A few dressed operators in place of all of T1 and T2: 7 electrons in 6 orbitals of the radical [CH]1CN1 with its C1–C2 bond stretched to 2.10 Å

The radical C₂H₄N (SMILES [CH]1CN1, with its heavy atoms numbered from the left), with its C1–C2 bond stretched from 1.46 to 2.10 Å. Bond lengths in Å: C2–N 1.31; C1–N 1.27. We keep 7 electrons in 6 localized ROHF/6-31G* orbitals of the doublet, and freeze the other 16. Filled in the mean field: 1 = σ(C2–N), 2 = π(C1–N), 3 = sp(C1). Half filled: 4 = p(C2). Empty: 5 = π*(C1–N), 6 = σ*(C2–N).

H = Σ h_pq E_pq + ½ Σ (pq|rs)(E_pq E_rs − δ_qr E_ps), where E_pq = a_p†a_q + b_p†b_q, and a and b annihilate up and down electrons. Our bounds are for this finite model, defined by these rounded integrals, with h_pq = h_qp, (pq|rs) = (qp|rs) = (rs|pq) and all others zero. Repulsion integrals under 12 were replaced by their mean field. All energies are in millihartree.
h11 = −3841, h22 = −3121, h33 = −2438, h44 = −2353, h55 = −2480, h66 = −2468, h12 = 5, h13 = 71, h14 = −15, h15 = 14, h16 = 243, h23 = −7, h24 = 67, h25 = 211, h34 = 39, h35 = −6, h36 = −19, h45 = −19, h46 = 4, h56 = 18
(11|11) = 825, (11|22) = 540, (11|33) = 268, (11|44) = 465, (11|55) = 379, (11|66) = 718, (22|22) = 554, (22|33) = 331, (22|44) = 350, (22|55) = 438, (22|66) = 503, (33|33) = 629, (33|44) = 238, (33|55) = 495, (33|66) = 262, (44|44) = 503, (44|55) = 287, (44|66) = 481, (55|55) = 545, (55|66) = 361, (66|66) = 690
(12|12) = 49, (14|14) = 22, (15|15) = 13, (16|16) = 162, (24|24) = 42, (25|25) = 94, (26|26) = 23, (34|34) = 14, (35|35) = 56, (45|45) = 22, (46|46) = 30
(11|14) = 12, (11|15) = −14, (11|16) = −57, (11|24) = 15, (11|25) = −116, (11|34) = −26, (11|36) = 22, (11|45) = 41, (22|16) = −100, (22|24) = −50, (22|25) = −97, (22|45) = 18, (33|16) = −32, (33|24) = −47, (33|25) = 72, (33|34) = 46, (33|36) = −25, (33|45) = −56, (44|16) = 71, (44|24) = 61, (44|25) = −23, (44|34) = −32, (44|45) = 36, (55|16) = −65, (55|24) = −57, (55|25) = 32, (55|34) = 23, (55|45) = −42, (66|15) = −12, (66|16) = −28, (66|24) = 20, (66|25) = −102, (66|34) = −28, (66|36) = 21, (66|45) = 45
(12|14) = 14, (12|15) = −21, (12|26) = −18, (12|46) = 22, (12|56) = 19, (14|46) = 23, (15|26) = 13, (16|24) = 54, (16|25) = 52, (16|34) = −12, (23|35) = 20, (24|34) = −13, (24|45) = 12, (25|45) = −35, (26|56) = −12, (34|35) = −13, (34|45) = −12

Can we bound the energy E of the lowest doublet to within 0.4 with a few well-chosen sums of cubic operators? The variational 2-RDM (two-electron reduced density matrix) lower bound, or bootstrap, is a semidefinite program. Its unknowns are the one- and two-body moments (expectation values), and it minimizes ⟨H⟩ under conditions that the true state meets. The moments that it finds, the minimizer, need not be those of any state. They can be taken real, and averaged over spin rotations. For an open shell, averaging over rotations makes the program smaller but the bound weaker. We start with the sum rules ⟨N⟩ = 7, ⟨E_pq N⟩ = 7⟨E_pq⟩ and ⟨S²⟩ = ¾, and with ⟨O†O⟩ ≥ 0 for every O that removes two electrons (the P condition), adds two (Q) or moves one (G). The three-index conditions T1 and T2 are large, so we impose them only on a few chosen operators, such as eigenvectors of their matrices at the current minimizer. Each can give a separate inequality, or a row of a small matrix, which covers their combinations too. At each step we try further conditions, shortlist them by their results, and from that list keep the cheapest that meets the target, or else the cheapest that gains at least three quarters as much as the best.

For orbital 1, say, α1 = a1†a1, β1 = b1†b1, α1′ = 1 − α1, n1 = E11, m1 = 2 − n1, q1 = n1 − 1, S1 is its spin, and z1, s1 and d1 project on zero, single and double occupation. A configuration lists the number of electrons in each orbital. The upper bound comes from a trial state, here the lowest doublet eigenvector, at −12696.553. Its main configurations, with their weights rounded down, are 222100 94.3%, 221110 1.7%, 220120 0.95%, 202120 0.72%, 222010 0.42%, 022102 0.36%. Numbers are computed in floating point unless they are called proved. Proved bounds are rounded outwards. Unproved energies and gains can be off by 1 in their last digit, as we round them so that they add up. Working uses the printed numbers, an expectation value given without working uses the unrounded moments, and a 0 may be a small number rounded.

Step 1. P, Q and G give −12704.410, which leaves a gap of 7.857. We show a few of the moments, rounded, in units of 10⁻⁴. We mostly pick ones that differ a lot from the trial state's, or that a test below depends on.
moment | meaning | trial state | minimizer
d6 | σ*(C2–N) doubly occupied | 40 | 64
n5 | electrons in π*(C1–N) | 666 | 829
m2m3 | holes in π(C1–N) times holes in sp(C1) | 5 | 144
n5n6 | electrons in π*(C1–N) times electrons in σ*(C2–N) | 30 | 187
S5·S6 | spin correlation of π*(C1–N) and σ*(C2–N) | −9 | −39
E52² | a pair from π(C1–N) to π*(C1–N) | −1674 | −1942
E61E42 | electrons from σ(C2–N) to σ*(C2–N) and from π(C1–N) to p(C2) | −607 | −857
Against the trial state, the minimizer changes the terms of H that move no electrons by +10.00. Among the others, it saves most on moving two electrons from σ(C2–N) and π(C1–N) to p(C2) and σ*(C2–N) (−2.70), then a pair from π(C1–N) to π*(C1–N) (−2.51), then an electron from σ(C2–N) to σ*(C2–N) (−2.35).

Erdahl's T1 condition is ⟨O†O + OO†⟩ ≥ 0 for any sum O of products of three annihilators. The three-body terms cancel. T2 is like T1, but for products of a creator followed by two annihilators.
We count one eigenvector for each spin multiplet, and mark the quartets with a star. T1's lowest eigenvalues are −77, −54, −49, −40, −37, −36, −28, −26, −22, −19. T2's lowest eigenvalues are −120, −107, −96, −89, −77, −75, −74*, −72, −68, −63. The lowest eigenvector of T2 begins 0.51 a5†b5a4 − 0.34 a5†b5a5 + 0.28 b5†b5b4 − 0.23 a5†a5b4 − 0.19 a2†a4b2. These terms carry 54% of its weight, and on their own give ⟨O†O + OO†⟩ = 132, so the small terms are what makes it negative.

To find the numbered tests, we scan thousands of simple three-index inequalities at the minimizer, and pick a few that it breaks, favouring short ones with a large estimated gain.

(1) This tests the spins and occupations of σ(C2–N), π*(C1–N) and σ*(C2–N) with the T2 operators u = b6†a5a6, v = b1†a1a5 and w = b6†a4a6, writing (u,v) for ⟨u†v + vu†⟩.
(u,u) = ⟨α5α6β6′ + α5′α6′β6⟩ = ⟨½ n6 − d6 + ⅔ S5·S6⟩ = ½(175) − 64 + ⅔(−39) = −2.5, which is already impossible
(v,v) = ⟨α1β1′α5 + α1′β1α5′⟩ = ⟨½ m1 − z1 + ⅔ S1·S5⟩ = ½(165) − 52 + ⅔(29) ≈ 50
(w,w) = ⟨α4α6β6′ + α4′α6′β6⟩ = ⟨½ n6 − d6 + ⅔ S4·S6⟩ = ½(175) − 64 + ⅔(1) ≈ 24.2
(u,v) = ⟨a1†b6†b1a6⟩ = ⟨−⅔ S1·S6⟩ = −⅔(−37) ≈ 24.7
(u,w) = ⟨a5†a4α6 − a5†a4β6⟩ = ⟨−⅙ E54n6 − ⅓ E64E56⟩ = −⅙(7) − ⅓(31) = −11.5
(v,w) = 0
For O = 4u − 2v + w, (O,O) = 16(−2.5) + 4(50) + 24.2 − 16(24.7) + 8(−11.5) − 4(0) = −303, which is impossible. The trial state gives 146.

T2′ extends T2 by letting each of its two squares add its own single annihilators, on any of the same orbitals, to O. Three sets in braces give the orbitals for each of O's three factors. Eigenvectors halfway to the trial state are taken at the mean of its moments and the minimizer's.
A condition's cost is its number of Lagrange multipliers: one for an equation or inequality, and r(r + 1)/2 for each spin block with r rows, which makes 2034 for P, Q and G. Its gain is the rise in the bound when we add it and solve again.
To search for good orbitals for a type of condition, we estimate the gains of many choices, solve with up to three of the most promising, and list the best. Other candidates may just take the orbitals of a numbered test. In all we solve with 13 conditions, and list 11.
condition | cost | gain
lowest T1 eigenvector | 1 | 1.142
lowest T2 eigenvector | 1 | 0.729
(1) with any coefficients | 6 | 0.180
8 lowest T1 eigenvectors as separate inequalities | 8 | 1.773
8 lowest T2 eigenvectors as separate inequalities | 8 | 1.335
8 lowest T1 eigenvectors halfway to the trial state as one matrix | 29 | 2.484
8 lowest T2 eigenvectors as one matrix | 29 | 1.554
8 lowest T2 eigenvectors halfway to the trial state as one matrix | 29 | 1.996
8 lowest T1 eigenvectors as one matrix | 36 | 2.374
T2 on {3,5,6}†{6}{1,2} | 99 | 0.454
T2′ on the commutators [H, a_p] | 171 | 0.000
We keep the 8 lowest T1 eigenvectors halfway to the trial state as one matrix, and the gap falls to 5.373.

Step 2.
moment | meaning | trial state | minimizer
m3 | holes in sp(C1) | 418 | 542
m1m3 | holes in σ(C2–N) times holes in sp(C1) | 8 | 104
m1n5 | holes in σ(C2–N) times electrons in π*(C1–N) | 34 | 170
S1·S3 | spin correlation of σ(C2–N) and sp(C1) | −1 | 20
E61 | an electron from σ(C2–N) to σ*(C2–N) | −34 | −43

T1's lowest eigenvalues are −50, −37, −31, −27, −20, −18, −17, −15*, −15, −13. T2's lowest eigenvalues are −92, −84, −68, −62, −55, −52*, −51, −49, −47, −45. The lowest eigenvector of T2 begins 0.45 a5†b5a4 − 0.36 a5†b5a5 − 0.26 b4†b5b3 − 0.23 a5†a5b4 + 0.23 a5†b5a3. These terms carry 51% of its weight, and on their own give ⟨O†O + OO†⟩ = 102.

(2) This tests the spins and occupations of σ(C2–N), sp(C1) and σ*(C2–N) with the T2 operators u = E31a6 and v = E36a1.
(u,u) = ⟨m1 − ½ m1m3 − ½ m1n6 + ½ m3n6 − 2 S1·S3⟩ = 154 − ½(104) − ½(256) + ½(46) − 2(20) = −43, which is already impossible
(v,v) = ⟨m1 − ½ m1m3 − ½ m1n6 + ½ m3n6 − 2 S3·S6⟩ = 154 − ½(104) − ½(256) + ½(46) − 2(−2) = 1
(u,v) = ⟨−½ m1 + ¼ m1m3 + ¼ m1n6 − ¼ m3n6 + S1·S3 − S1·S6 + S3·S6⟩ = −½(154) + ¼(104) + ¼(256) − ¼(46) + 20 − (−33) + (−2) = 52.5
For O = 2u − v, (O,O) = 4(−43) + 1 − 4(52.5) = −381, which is impossible. The trial state gives 96.

We solve with 12 conditions, and list 10.
condition | cost | gain
T2 on {3}†{1}{6} | 4 | 0.116
8 lowest T1 eigenvectors as separate inequalities | 8 | 0.497
8 lowest T2 eigenvectors as separate inequalities | 8 | 0.518
8 lowest T1 eigenvectors halfway to the trial state as one matrix | 24 | 0.824
8 lowest T1 eigenvectors as one matrix | 29 | 0.615
8 lowest T2 eigenvectors as one matrix | 29 | 0.662
8 lowest T2 eigenvectors halfway to the trial state as one matrix | 29 | 1.055
8 lowest T1 eigenvectors in one matrix with those kept | 108 | 0.816
T1 on {6}{1,2}{1,2,4,5,6} | 120 | 0.552
16 lowest T2 eigenvectors as one matrix | 121 | 1.121
We keep the 8 lowest T2 eigenvectors halfway to the trial state as one matrix, and the gap falls to 4.318.

Step 3.
moment | meaning | trial state | minimizer
m3 | holes in sp(C1) | 418 | 575
m1n6 | holes in σ(C2–N) times electrons in σ*(C2–N) | 201 | 250
S2·S4 | spin correlation of π(C1–N) and p(C2) | −25 | −78
E61 | an electron from σ(C2–N) to σ*(C2–N) | −34 | −36
E21² | a pair from σ(C2–N) to π(C1–N) | 23 | 57

T1's lowest eigenvalues are −36, −27, −25, −24, −19, −16, −13*, −13, −11, −9.4*. T2's lowest eigenvalues are −62, −43, −39*, −37, −37, −35, −33, −32, −31, −30. The lowest eigenvector of T2 begins 0.58 a5†b4a4 + 0.34 a5†b5a4 − 0.25 a5†b5a5 + 0.24 a4†b5a4 + 0.23 b4†b5b4. These terms carry 62% of its weight, and on their own give ⟨O†O + OO†⟩ = 477.

(3) This tests the amplitude for moving a pair from σ(C2–N) to π(C1–N) with the T1 operators u = a1b1a6 and v = a2b2a6.
(u,u) = ⟨α1β1α6 + α1′β1′α6′⟩ = ⟨½ n6 + z1 − ½ m1n6⟩ = ½(155) + 44 − ½(250) = −3.5, which is already impossible
(v,v) = ⟨α2β2α6 + α2′β2′α6′⟩ = ⟨½ n6 + z2 − ½ m2n6⟩ = ½(155) + 97 − ½(98) = 125.5
(u,v) = ⟨a2†b2†b1a1⟩ = ⟨½ E21²⟩ = ½(57) = 28.5
For O = 6u − v, (O,O) = 36(−3.5) + 125.5 − 12(28.5) = −342.5, which is impossible. The trial state gives 50.

We solve with 11 conditions, and list 10.
condition | cost | gain
lowest T1 eigenvector | 1 | 0.116
lowest T2 eigenvector | 1 | 0.130
(3) alone | 1 | 0.066
8 lowest T1 eigenvectors as separate inequalities | 8 | 0.347
8 lowest T2 eigenvectors as separate inequalities | 8 | 0.382
8 lowest T1 eigenvectors as one matrix | 29 | 0.498
8 lowest T2 eigenvectors as one matrix | 29 | 0.482
8 lowest T1 eigenvectors in one matrix with those kept | 108 | 0.713
8 lowest T2 eigenvectors in one matrix with those kept | 108 | 0.606
T2 on {4,5,6}†{6}{1,2,4} | 216 | 0.338
We keep the 8 lowest T1 eigenvectors in one matrix with those kept, and the gap falls to 3.605.

Step 4.
moment | meaning | trial state | minimizer
m3 | holes in sp(C1) | 418 | 562
n5 | electrons in π*(C1–N) | 666 | 805
m1n6 | holes in σ(C2–N) times electrons in σ*(C2–N) | 201 | 242
S1·S4 | spin correlation of σ(C2–N) and p(C2) | −3 | −12
E61 | an electron from σ(C2–N) to σ*(C2–N) | −34 | −37
Against the trial state, the minimizer changes the terms of H that move no electrons by +7.27. Among the others, it saves most on moving an electron from σ(C2–N) to σ*(C2–N) (−1.56), then two electrons from σ(C2–N) and π(C1–N) to p(C2) and σ*(C2–N) (−1.48), then an electron from π(C1–N) to π*(C1–N) (−1.41).

T1's lowest eigenvalues are −26, −20, −15, −12, −11, −8.4, −7.7*, −6.8, −5.5, −5.2*. T2's lowest eigenvalues are −39, −38, −31, −29*, −29, −27, −26, −25, −25, −23. The lowest eigenvector of T2 begins 0.45 a5†b5a4 − 0.25 a5†b6a3 − 0.24 a5†a5b4 − 0.22 a1†b4a4 + 0.20 b5†b5b4. These terms carry 41% of its weight, and on their own give ⟨O†O + OO†⟩ = 90.

(4) This tests the amplitude for moving two electrons from p(C2) to σ(C2–N) and σ*(C2–N) with the T2 operators u = b4†a1a6 and v = b1†a1a4.
(u,u) = ⟨α1β4′α6 + α1′β4α6′⟩ = ⟨¼ m1 + ¼ n6 + ¼ m1q4 − ¼ m1n6 − ¼ q4n6 + ⅓ S1·S4 + ⅓ S1·S6 + ⅓ S4·S6⟩ = ¼(148) + ¼(153) + ¼(16) − ¼(242) − ¼(22) + ⅓(−12) + ⅓(−31) + ⅓(−10) ≈ −4.4, which is already impossible
(v,v) = ⟨α1β1′α4 + α1′β1α4′⟩ = ⟨½ m1 − z1 + ⅔ S1·S4⟩ = ½(148) − 46 + ⅔(−12) = 20
(u,v) = ⟨−a6†b1†b4a4⟩ = ⟨−½ E14E64⟩ = −½(−10) = 5
For O = 5u − v, (O,O) = 25(−4.4) + 20 − 10(5) = −140, which is impossible. The trial state gives 80. Mixing in 140/220 ≈ 64% of the trial state would repair it, so alone it can close at most that much of the gap.

We solve with 12 conditions, and list 10.
condition | cost | gain
lowest T1 eigenvector | 1 | 0.078
lowest T2 eigenvector | 1 | 0.083
(4) alone | 1 | 0.052
8 lowest T1 eigenvectors as separate inequalities | 8 | 0.131
8 lowest T2 eigenvectors as separate inequalities | 8 | 0.281
8 lowest T1 eigenvectors as one matrix | 29 | 0.212
8 lowest T2 eigenvectors as one matrix | 29 | 0.308
8 lowest T2 eigenvectors in one matrix with those kept | 108 | 0.424
T1 on {1}{5,6}{2,3,4,6} | 148 | 0.105
8 lowest T1 eigenvectors in one matrix with those kept | 237 | 0.438
We keep the 8 lowest T2 eigenvectors in one matrix with those kept, and the gap falls to 3.181.

Step 5.
moment | meaning | trial state | minimizer
m3 | holes in sp(C1) | 418 | 564
n5 | electrons in π*(C1–N) | 666 | 799
m1n6 | holes in σ(C2–N) times electrons in σ*(C2–N) | 201 | 236
q4n6 | excess electrons in p(C2) times electrons in σ*(C2–N) | 18 | 2
E61E42 | electrons from σ(C2–N) to σ*(C2–N) and from π(C1–N) to p(C2) | −607 | −731

T1's lowest eigenvalues are −15, −11, −10, −8.4, −7.6, −7.4, −7.0*, −5.4, −3.4, −3.4*. T2's lowest eigenvalues are −31, −24, −22, −21, −20, −19, −19, −18, −16, −16*. The lowest eigenvector of T2 begins 0.49 a5†b5a4 − 0.32 a2†a4b2 + 0.25 b5†b5b4 + 0.25 a1†b4a4 − 0.24 a5†a5b4. These terms carry 53% of its weight, and on their own give ⟨O†O + OO†⟩ = 118.

(5) This tests a diagonal element of T1 on σ(C2–N), p(C2) and σ*(C2–N), with u = a1a4a6.
(u,u) = ⟨α1α4α6 + α1′α4′α6′⟩ = ⟨¼ m1 + ¼ n6 − ¼ m1q4 − ¼ m1n6 + ¼ q4n6 + ⅓ S1·S4 + ⅓ S1·S6 + ⅓ S4·S6⟩ = ¼(144) + ¼(145) − ¼(−1) − ¼(236) + ¼(2) + ⅓(−14) + ⅓(−31) + ⅓(−8) ≈ −3.7, which is impossible. The trial state gives 2.3. So alone it can close at most 3.7/6 ≈ 62% of the gap.

We solve with 12 conditions, and list 10.
condition | cost | gain
lowest T2 eigenvector | 1 | 0.062
(5) alone | 1 | 0.017
8 lowest T1 eigenvectors as separate inequalities | 8 | 0.114
8 lowest T2 eigenvectors as separate inequalities | 8 | 0.170
8 lowest T1 eigenvectors as one matrix | 29 | 0.193
8 lowest T2 eigenvectors as one matrix | 36 | 0.231
14 lowest T1 eigenvectors as one matrix | 72 | 0.236
T1 on {6}{1,2,4}{1,2,4,5,6} | 192 | 0.118
8 lowest T1 eigenvectors in one matrix with those kept | 237 | 0.415
8 lowest T2 eigenvectors in one matrix with those kept | 256 | 0.321
We keep the 8 lowest T1 eigenvectors in one matrix with those kept, and the gap falls to 2.766.

Step 6. The unit is now 10⁻⁵.
moment | meaning | trial state | minimizer
m3 | holes in sp(C1) | 4177 | 5494
n5 | electrons in π*(C1–N) | 6657 | 7608
m1n6 | holes in σ(C2–N) times electrons in σ*(C2–N) | 2006 | 2300
E21² | a pair from σ(C2–N) to π(C1–N) | 230 | 380
E61E42 | electrons from σ(C2–N) to σ*(C2–N) and from π(C1–N) to p(C2) | −6067 | −7047

T1's lowest eigenvalues are −78, −59, −47*, −45, −36, −31, −27, −23, −22*, −21. T2's lowest eigenvalues are −197, −182, −149, −144, −136, −134, −131, −123, −122*, −115*. The lowest eigenvector of T2 begins 0.45 a5†b5a4 − 0.25 a2†a4b2 + 0.24 a6†b6a4 + 0.23 b5†b5b4 + 0.22 a1†b4a4. These terms carry 42% of its weight, and on their own give ⟨O†O + OO†⟩ = 815.

(6) This tests the amplitude for moving a pair from σ(C2–N) to π(C1–N) with the T1 operators u = a1b1a6, v = a2b2a6 and w = a4b4a6.
(u,u) = ⟨α1β1α6 + α1′β1′α6′⟩ = ⟨½ n6 + z1 − ½ m1n6⟩ = ½(1429) + 447 − ½(2300) = 11.5
(v,v) = ⟨α2β2α6 + α2′β2′α6′⟩ = ⟨½ n6 + z2 − ½ m2n6⟩ = ½(1429) + 832 − ½(707) = 1193
(w,w) = ⟨α4β4α6 + α4′β4′α6′⟩ = ⟨½ − ½ q4 − ½ s4 + ½ q4n6⟩ = 50000 − ½(253) − ½(98469) + ½(239) = 758.5
(u,v) = ⟨a2†b2†b1a1⟩ = ⟨½ E21²⟩ = ½(380) = 190
(u,w) = ⟨a4†b4†b1a1⟩ = ⟨½ E41²⟩ = ½(61) = 30.5
(v,w) = ⟨a4†b4†b2a2⟩ = ⟨½ E42²⟩ = ½(−86) = −43
For O = 20u − 3v − w, (O,O) = 400(11.5) + 9(1193) + 758.5 − 120(190) − 40(30.5) + 6(−43) = −8182.5, which is impossible. The trial state gives 5685. So alone it can close at most 8182.5/13867.5 ≈ 59% of the gap.

We solve with 11 conditions, and list 10.
condition | cost | gain
lowest T2 eigenvector | 1 | 0.046
(6) alone | 1 | 0.015
8 lowest T1 eigenvectors as separate inequalities | 8 | 0.075
8 lowest T2 eigenvectors as separate inequalities | 8 | 0.138
13 lowest T1 eigenvectors as separate inequalities | 13 | 0.076
8 lowest T1 eigenvectors as one matrix | 29 | 0.115
8 lowest T2 eigenvectors as one matrix | 36 | 0.212
T2 on {4,5,6}†{6}{1,2} | 99 | 0.043
8 lowest T2 eigenvectors in one matrix with those kept | 256 | 0.311
8 lowest T1 eigenvectors in one matrix with those kept | 416 | 0.227
We keep the 8 lowest T2 eigenvectors in one matrix with those kept, and the gap falls to 2.455.

We stop here, at our limit of six steps.

These six additions cost 767, and fall short of the target. Leaving out each addition in turn would lose 0.000, 0.000, 0.000, 0.000, 0.410 and 0.311. For comparison, P, Q and G would leave 3.116 with all of T1 at a cost of 2695, or 0.268 with all of T2′ at a cost of 30201.

For the member of the multiplet with Sz = S, which S₊ annihilates, instead of the average over rotations, P, Q and G alone would cost 5772 and leave an energy gap of 3.890.

For the conditions that we kept, the Lagrange multipliers write H as a constant plus terms with nonnegative expectation values (a sum-of-squares certificate, too long to print). Rounding them and the trial state, checking in exact arithmetic and rounding the result outwards proves −12699.009 ≤ E ≤ −12696.553.
Evaluating the certificate in the trial state shows where the remaining gap is, rounded so as to add up: 0.005 in P, 0.445 in Q, 0.568 in G, 0.066 in step 3's addition, 0.046 in step 4's addition, 0.661 in step 5's addition and 0.664 in step 6's addition. The other conditions have under 0.001 each.